Searching for the best lower bound from a fixed number of operators: 3 electrons in 5 orbitals of Be₂⁺ at 2.50 Å

Be₂⁺, with its nuclei 2.50 Å apart along z. We keep 3 electrons in 5 localized ROHF/cc-pVTZ orbitals of the doublet, and freeze the other 4. Filled in the mean field: 1 = σ(Be1–Be2). Half filled: 2 = σ*(Be1–Be2). Empty: 3 = σ′(Be1–Be2), 4 = p(Be2), 5 = σ*′(Be1–Be2).

Let a_p and b_p remove an up and a down electron from orbital p, and E_pq = a_p†a_q + b_p†b_q. Then H = Σ h_pq E_pq + ½ Σ (pq|rs) (E_pq E_rs − δ_qr E_ps) is defined by these rounded integrals, with h_pq = h_qp and (pq|rs) = (qp|rs) = (rs|pq). Any others are set to zero. That can drop small repulsion integrals, apart from their mean field, which we add to h. With that and the rounding, this H is only a model of the active space. Energies are in millihartree.
h11 = −1198, h22 = −973, h33 = −909, h44 = −894, h55 = −802, h13 = −84, h25 = −62
(11|11) = 355, (11|22) = 270, (11|33) = 276, (11|44) = 288, (11|55) = 339, (22|22) = 276, (22|33) = 273, (22|44) = 261, (22|55) = 280, (33|33) = 283, (33|44) = 254, (33|55) = 288, (44|44) = 370, (44|55) = 284, (55|55) = 345
(12|12) = 57, (13|13) = 40, (14|14) = 36, (15|15) = 49, (23|23) = 87, (24|24) = 37, (25|25) = 32, (34|34) = 14, (35|35) = 63, (45|45) = 16
(11|13) = 58, (11|25) = 48, (22|13) = −2, (22|25) = 2, (33|13) = 5, (33|25) = −3, (44|12) = −69, (44|13) = 18, (44|15) = −40, (44|23) = 67, (44|25) = 24, (44|35) = −59, (55|13) = 42, (55|25) = 34
(12|15) = 33, (12|23) = −58, (12|35) = 53, (13|25) = 29, (14|24) = −33, (14|34) = −7, (14|45) = −18, (15|23) = −6, (15|35) = 27, (23|35) = −64, (24|34) = 15, (24|45) = 12, (34|45) = −4

E₀ is the lowest energy of this finite-basis H for 3 electrons with total spin 1/2. ⟨H⟩ is linear in the moments γ_pq = ⟨E_pq⟩ and Γ(pq|rs) = ⟨E_pq E_rs⟩ − δ_qr γ_ps, the spin-free one- and two-electron reduced density matrices (RDMs). As H is real, we can take the state to be real, with γ_pq = γ_qp and Γ(pq|rs) = Γ(rs|pq) = Γ(qp|sr). Minimizing ⟨H⟩ over all values of the moments that meet a chosen set of necessary conditions is a semidefinite program, and gives a lower bound (the variational 2-RDM method, or bootstrap).

Our operators are the excitations E_pq, the triplet excitations M_pq = √6 b_p†a_q, the singlet pairs S_pq = b_q a_p + b_p a_q, the triplet pairs T_pq = √6 a_q a_p, the hole pairs S† and T†, and c_p = √2 a_p and c†. The square roots only clear fractions. Averaging a state over all directions of its spin leaves γ and Γ unchanged, so we always do so, for trial states too. Then γ and Γ determine the averages of our operators' products. Normal ordering gives
⟨E_pq†E_rs⟩ = δ_pr γ_qs + Γ(qp|rs)
⟨S_pq†S_rs⟩ = Γ(pr|qs) + Γ(ps|qr)
⟨T_pq†T_rs⟩ = Γ(pr|qs) − Γ(ps|qr)
For holes, add 2δ_pq w_rs + 2δ_rs w_pq − δ_ps w_rq − δ_rq w_ps to each Γ(pq|rs), where w = δ − γ.

The N-representability conditions that we impose are:
- Sum rules, two for the number of electrons and one for the total spin: Σ γ_pp = 3, Σ_r Γ(pq|rr) = 2γ_pq and Σ Γ(pq|qp) = 0.
- Box bounds: 0 ≤ γ_pp ≤ 2, 0 ≤ Γ(pp|qq) ≤ 4, and any other γ is within ±1 and Γ within ±2.
- ⟨A†A⟩ ≥ 0 for each single operator A above.
- The square O†O has ⟨O†O⟩ ≥ 0 for every real combination O of the operators in a chosen basis, so that their moment matrix ⟨A†B⟩ is positive semidefinite. It has a block for each type of operator, and the constant 1 counts as type E. Complete blocks give the P (S, T), Q (S†, T†) and G (E, M) conditions.

This H is small enough to diagonalize, so we do that first. To make a trial state, we take the main kets of the exact lowest state, and optimize and round their amplitudes. This trial state, which we don't normalize, gives an upper bound. In its kets, pq creates the singlet pair a_p†b_q† + a_q†b_p†, pp creates a_p†b_p†, and a lone p creates a_p†.
ψ = 100|11 2⟩ + 13|12 3⟩ − 11|33 2⟩ − 7|44 1⟩ − 7|44 2⟩ − 6|23 1⟩ − 5|11 5⟩ − 5|55 2⟩ − 3|13 5⟩ + 3|22 5⟩ + 2|44 3⟩
Its energy is U ≈ −2562.374, and its correlation energy, counted from its first ket, is 31. The orbitals hold 1.90, 0.99, 0.08, 0.02 and 0.01 electrons. By the gap we mean U minus the lower bound, and by a gain or loss a rise or fall of the lower bound. We also solve with complete blocks beforehand, and use that bound and E₀ to judge our progress and decide when to stop.

We start with the operators that come nearest to annihilating ψ, those whose ⟨A†A⟩ in ψ is under 0.1 times its average over all states with this number and spin:
Block E: E13, E14, E15, E24, E25, E34, E35, E44, E45, E54, E55
Block M: M12, M14, M15, M23, M24, M25, M34, M35, M44, M45, M54, M55
Block S: all but S11, S12, S23 and S33
Block S†: S11†, S13†, S14†, S15†, S22†
Block T: all but T12, T13 and T23
Block T†: T12†, T13†, T14†
Block c: c4, c5
Block c†: c1†
The bound is then −4533.

We may add 13 operators, and want the smallest gap. We first choose them greedily. At each step we look for single operators or small groups that would rule out the current minimizer, and shortlist them, mainly by cheap estimates that use ψ. We try each candidate by solving again, and keep the one that raises the bound most per operator. Those that we show or work through are picked afterwards: the winner, and a sample that favours large gains and violations. Choices are made before rounding, and ties or very near ties are broken arbitrarily. Gains, losses and computed bounds follow from the rounded gaps, so a very small gain or loss shows as zero. Moments, matrix entries, weights and other diagnostics are each rounded from unrounded values, so they can disagree in the last digits, or show as zero when small. Numbers are computed in floating point unless they are called proved. Proved bounds are rounded outwards, and the windows between them come from the printed numbers, as do percentages. By the minimizer we mean the optimal moments, taken near their analytic centre if they aren't unique.

The dual solution is a certificate: it writes ⟨H⟩ as the bound plus nonnegative terms, such as weighted squares. A term's slack is its value in ψ, so the slacks add up to the gap and show where the bound, or ψ, falls short. In a tight certificate, an operator's square can therefore have a large weight only if the operator nearly annihilates ψ. A certificate's split into squares isn't unique, so squares that we quote in different places can come from different splits. In tables, O combines the new operators, and perhaps some already in the basis, so that its square has a negative average at the minimizer.

Step 1. The gap is 1971. We try 51 candidates, and show 9.
Slack in each block or other part of the certificate, leaving out any that rounds to zero: box bounds 1805, single operators 149, E 1, M 10, S 4, S† 2.
Terms with most slack, taking at most one from each block: 128(2 − Γ(23|35)) has 257; 116(2 − Γ(12|23)) has 195.
The off-diagonal moments that lower the minimizer's energy most, relative to ψ, are Γ(23|35) = 2 (−0.01 in ψ; coefficient −128 in ⟨H⟩, counting every term with this moment), Γ(12|53) = −2 (−0.02 in ψ; coefficient 106 in ⟨H⟩), Γ(12|23) = 2 (0.32 in ψ; coefficient −116 in ⟨H⟩) and γ13 = 1 (−0.06 in ψ; coefficient −168 in ⟨H⟩).
add | O | ⟨O†O⟩ | in ψ | gain
E12, E32, E51 | E12 + E15 − 0.9 E32 + 0.9 E51 | −22 | 1.6 | 871
E21, E23 | E21 − E23 + 0.9 E15 | −12 | 0.5 | 428
E33 | E25 + 0.9 E33 | −0.89 | 0.090 | 15
E52 | E52 + 0.9 E13 | −2.1 | 0.91 | 84
M51 | M15 − M51 | −9.3 | 5.2 | 216
M53 | M35 − 0.9 M53 | −8.2 | 0.26 | 186
S11, S33 | S11 + S33 + S44 | −23 | 2.5 | 745
S12, S23 | S12 − S23 − S44 | −24 | 0.4 | 616
S23 | S23 + S44 | −8.0 | 0.18 | 279
We keep S11 and S33. The new certificate has S11 in the square of S25 + 0.76 S11 + 0.75 S22 + 0.74 S55 + …, with weight 22, and its cross terms with S11 supply all of the coefficient 66 of Γ(12|15) in ⟨H⟩.

Step 2. The gap is 1226. We try 50 candidates, and show 12.
(a) The minimizer has Γ(24|34) = −2 (0.02 in ψ; coefficient 30 in ⟨H⟩), γ22 = 0.69, γ44 = 0.64, Γ(24|42) = −0.30 and Γ(34|43) = −0.19. For O = E34 + E42,
⟨O†O⟩ = [γ44 + Γ(34|43)] + [γ22 + Γ(24|42)] + 2Γ(24|34) = 0.45 + 0.39 − 4.00 = −3.16, against 1.0 in ψ.
Adding E42 would constrain Γ(14|24), Γ(24|34) and γ25, whose box-bound terms have slack 127 + 61 + 16 = 204. It gains 165.
(b) The minimizer has γ13 = 1 (−0.06 in ψ; coefficient −168 in ⟨H⟩) and γ44 = 0.64 (0.02 in ψ). For A = T14† and B = T34†,
⟨A†A⟩ = 6 − 3γ11 − 3γ44 + Γ(11|44) − Γ(14|41) = 1.86
⟨A†B⟩ = −3γ13 + Γ(13|44) − Γ(14|43) = −3.33, ⟨B†B⟩ = 6 − 3γ33 − 3γ44 + Γ(33|44) − Γ(34|43) = 3.24
So O = A + 0.8B has ⟨O†O⟩ = −1.4, against 4.2 in ψ.
Adding T34† would constrain γ13, whose box-bound term has slack 18. It gains 2.
(c) The minimizer has Γ(22|33) = 0, Γ(23|32) = 0 and Γ(44|44) = 0.00. For O = S23 + S44,
⟨O†O⟩ = [Γ(22|33) + Γ(23|32)] + 2Γ(44|44) + 4Γ(24|34) = 0.00 + 0.00 − 8.00 = −8.00, against 0.18 in ψ.
Adding S23 would constrain Γ(23|35), Γ(12|53) and Γ(24|34), whose box-bound terms have slack 257 + 153 + 61 = 471. It gains 265.
Gains from other candidates: M21 → 130; M32 → 117; M33 → 100; M41 and M43 → 185; M42 → 170; M43 → 58; S12 and S23 → 741; T13 → 100; T23 → 139.
We keep S12 and S23. The new certificate has S12 in the square of S23 − 0.84 S12 − 0.5 S35 − 0.47 S15 + …, with weight 69, and its cross terms with S12 supply 54 of the coefficient 96 of Γ(11|25) in ⟨H⟩.

Steps 3 to 11, showing only what we keep:
step | gap | add | O | ⟨O†O⟩ | in ψ | gain
3 | 485 | E32 | E15 − 0.9 E32 | −2.9 | 0.76 | 243
4 | 242.1 | T13 | T25 + 0.9 T13 | −5.3 | 0.12 | 129.9
5 | 112.2 | E12 | E12 + 0.7 E15 − 0.6 E32 | −2.1 | 0.08 | 61.4
6 | 50.8 | E21 | E12 + E15 + 0.7 E21 − 0.7 E32 | −0.82 | 0.60 | 21.3
7 | 29.50 | E23 | E13 + 0.8 E23 − 0.7 E15 | −0.23 | 0.088 | 10.48
8 | 19.02 | T12 | T35 + 0.9 T15 + 0.3 T12 | −0.32 | 0.14 | 5.08
9 | 13.94 | E51 | E15 − 0.4 E23 + 0.2 E21 + 0.13 E51 − 0.1 E32 | −0.021 | 0.024 | 2.84
10 | 11.10 | 1 | E12 − 0.3 E32 + 0.4 | −0.17 | 0.17 | 3.27
11 | 7.83 | S33† | S11† + 0.2 S33† | −0.078 | 0.064 | 1.31

With 13 operators added, the bound is −2568.89 and the gap is 6.52.

Later choices can make earlier ones redundant, so we next try swaps. We take out each of the added operators in turn, try up to 20 likely others in its place, and list the best of them. For up to seven rounds we make the best swap, unless it gains very little. After the first round, a table may show only the best swap and a random sample of the others.

Swap 1. The gap is 6.52.
take out | gap without it | put in | gap then
1 | 10.17 | E11 | 6.66
E12 | 65.2 | T23 | 28.78
E21 | 13.60 | S25† | 11.50
E23 | 16.94 | T23 | 13.20
E32 | 32.1 | T23 | 19.70
E51 | 10.68 | S55† | 9.66
S11 | 92.9 | S44† | 28.02
S12 | 191.7 | M42 | 72.8
S23 | 113.4 | E43 | 53.6
S33 | 192.1 | E53 | 68.5
S33† | 7.83 | E31 | 6.58
T12 | 9.95 | E31 | 8.11
T13 | 6.88 | E31 | 6.08
Without T13, the minimizer has Γ(13|25) = −0.20 (−0.06 in ψ; coefficient 58 in ⟨H⟩) and γ33 = 0.044 (0.076 in ψ). For A = E25, B = E13, C = E23 and D = E31,
⟨A†A⟩ = γ55 + Γ(25|52) = 0.025
⟨A†B⟩ = Γ(13|52) = 0.008, ⟨B†B⟩ = γ33 + Γ(13|31) = 0.050
⟨A†C⟩ = γ35 + Γ(23|52) = −0.014, ⟨B†C⟩ = Γ(13|32) = −0.028, ⟨C†C⟩ = γ33 + Γ(23|32) = 0.06
⟨A†D⟩ = Γ(13|25) = −0.202, ⟨B†D⟩ = Γ(13|13) = −0.265, ⟨C†D⟩ = Γ(13|23) = 0.02, ⟨D†D⟩ = γ11 + Γ(13|31) = 1.89
So O = A + 0.9B + 0.4C + 0.2D has ⟨O†O⟩ = −0.039, against 0.038 in ψ.
We swap T13 for E31.

Swap 2. The gap is 6.08.
Terms with most slack: the square of E12 + 0.53 E35 + 0.49 E15 − 0.31 E23 + … with weight 82 has 1.3; the square of S11† + 0.56 S13† + 0.45 S22† + 0.1 S33† + … with weight 21 has 0.9; the square of S44 + 0.78 S25 + 0.77 S13 + 0.45 S55 + … with weight 35 has 0.9.
take out | gap without it | put in | gap then
1 | 9.33 | E11 | 6.37
E12 | 64.7 | T23 | 30.0
E21 | 12.74 | M21 | 10.64
S33 | 185.4 | E53 | 59.3
S33† | 6.93 | E22 | 5.84
T12 | 8.19 | T23 | 6.71
Without S33†, the minimizer has Γ(12|22) = −0.112 (0.00 in ψ; coefficient 0 in ⟨H⟩), Γ(12|21) = −0.939 (−0.88 in ψ; coefficient 57 in ⟨H⟩), γ12 = −0.086, γ22 = 1.0153, γ23 = −0.080, Γ(12|23) = 0.249, Γ(22|22) = 0.031, Γ(22|23) = −0.025 and Γ(23|32) = 0.02. For O = E12 + 0.8 E22 − 0.3 E32 − 0.7,
⟨O†O⟩ = [γ22 + Γ(12|21)] + 0.64[γ22 + Γ(22|22)] + 0.09[γ22 + Γ(23|32)] + 0.49 + 1.6Γ(12|22) − 0.6Γ(12|23) − 1.4γ12 − 0.48Γ(22|23) − 1.12γ22 + 0.42γ23 = 1.329 (diagonal) − 1.367 (cross terms) = −0.038, against 0.019 in ψ.
We swap S33† for E22.

Swap 3. The gap is 5.84.
take out | gap without it | put in | gap then
1 | 8.72 | E11 | 6.12
E12 | 66.5 | T23 | 29.84
E21 | 13.70 | M21 | 11.08
E22 | 6.93 | S33† | 6.08
E23 | 26.95 | T13 | 14.24
E31 | 8.02 | S33† | 6.63
E32 | 30.4 | T23 | 18.64
E51 | 9.49 | E52 | 7.90
S11 | 87.1 | E41 | 22.75
S12 | 156.2 | M42 | 36.9
S23 | 112.3 | E43 | 52.7
S33 | 188.3 | E53 | 62.4
T12 | 7.69 | T23 | 6.12
These swaps would gain very little, if anything, so we stop.

A greedy search favours the blocks that it has already opened. So for each block that lacks more than 5 operators at the start, we also try filling it first, and using the others only once it stops gaining. In both stages we undo any last steps that gain little per operator. These are the operators picked, with the gap after each:
Block E first: E12, E32 and E51 → 1100; E23 → 896; E53 → 665; E31 → 481; E41 → 298.5; E43 → 204.8; E21 → 150.6; E11 → 115.2; E33 → 83.7; the constant → 62.1; E42 → 49.3.
Block M first: M21 → 1734; M32 → 1507; M41 → 1334; M13 and M33 → 1046; M53 → 871; M31 → 713; M22 → 571; M11 → 473; M43 → 386; M51 → 306; M42 → 297.2; M52 → 289.6.
Block S† first: S33† and S55† → 1564; S12†, S23† and S44† → 1125; S25† → 1038; S35† → 953; E32 → 675; E12 → 443; E23 → 282.5; S33 → 155.9; S23 → 107.5; S12 → 42.5.
Block T† first: T15† and T23† → 1907; S11 and S33 → 1162; S23 → 772; S12 → 397; E23 → 239.8; E32 → 97.7; E12 → 36.6; E21 → 19.16; T12 → 14.01; E51 → 10.69; the constant → 8.23.
We also try a beam search, with a tighter shortlist. It extends each basis by only its most promising candidates, and keeps the best four such bases of each size, counting those with equal gaps as one. It picks these, with the gap after each: S11 and S33 → 1226; S12 and S23 → 485; E32 → 242.1; E23 → 112.6; E12 → 36.6; E21 → 19.36; E51 → 15.18; the constant → 11.74; T12 → 8.23; E31 → 6.93; E22 → 5.84.

We can also work downwards, by completing blocks and then repeatedly dropping the new operators that the certificate needs least, until few enough are left:
blocks completed | new operators | gap with them all | left after pruning | gap
all | 59 | 2.275 | 1, E11, E12, E21, E23, E31, E32, E51, S11, S12, S23, S33, T12 | 6.85
We also try completing block E, but even that doesn't beat the greedy choice, so we don't prune it.

The best choice that we kept is the constant, E12, E21, E22, E23, E31, E32, E51, S11, S12, S23, S33 and T12, with a gap of 5.84 against the greedy 6.52. It has 11 operators in common with the greedy choice.

Completing every block, which gives all of P, Q and G, would leave a gap of 2.275. Adding the T1 and T2 conditions as well, ⟨O†O + OO†⟩ ≥ 0 for every cubic O, would leave 0.543.

The sum-of-squares certificate for the conditions that we chose, rounded to rational numbers and verified in exact arithmetic, proves E₀ ≥ −2568.22. These are some of its main squares:
weight | operator | slack
158 | E15 + 0.35 E35 − 0.29 E23 + 0.22 E12 + … | 0.8
97 | S23 − 0.49 S35 − 0.27 S12 + 0.08 S44 + … | 0.1
90 | S44 − 0.16 S12 + 0.1 S22 + 0.1 S11 + … | 0.2
76 | E12 + 0.55 E35 − 0.33 E23 − 0.26 E44 + … | 1.0
37 | S33 + 0.51 S55 + 0.3 S22 + 0.18 S11 + … | 0.3
35 | E13 + 0.91 E25 − 0.61 E55 + 0.61 + … | 0.7
Since E15 takes an electron from the nearly empty σ*′(Be1–Be2), it nearly annihilates ψ, and its square averages to only 0.0063 there.
To see why S23 and S12 go together, note that S23|12 3⟩ = S12|11 2⟩ and S23|23 1⟩ = −2 S12|11 2⟩. In ψ, |12 3⟩, |23 1⟩ and |11 2⟩ have amplitudes 13, −6 and 100, so they cancel in S23 − 0.25 S12. Its square averages to 0.00083 in ψ, against 0.069 for S23 alone.
Note that S44|44 2⟩ = S11|11 2⟩. These kets have amplitudes −7 and 100 in ψ, so they cancel in S44 + 0.07 S11. Its square averages to 0.020 in ψ, against 0.038 for S44 alone.

With the trial state, we have proved −2568.22 ≤ E₀ ≤ −2562.37, a window of 5.85, or 19% of ψ's correlation energy. Our earlier diagonalization gave E₀ ≈ −2562.62, so the lower bound is off by 5.60 and the upper by 0.25.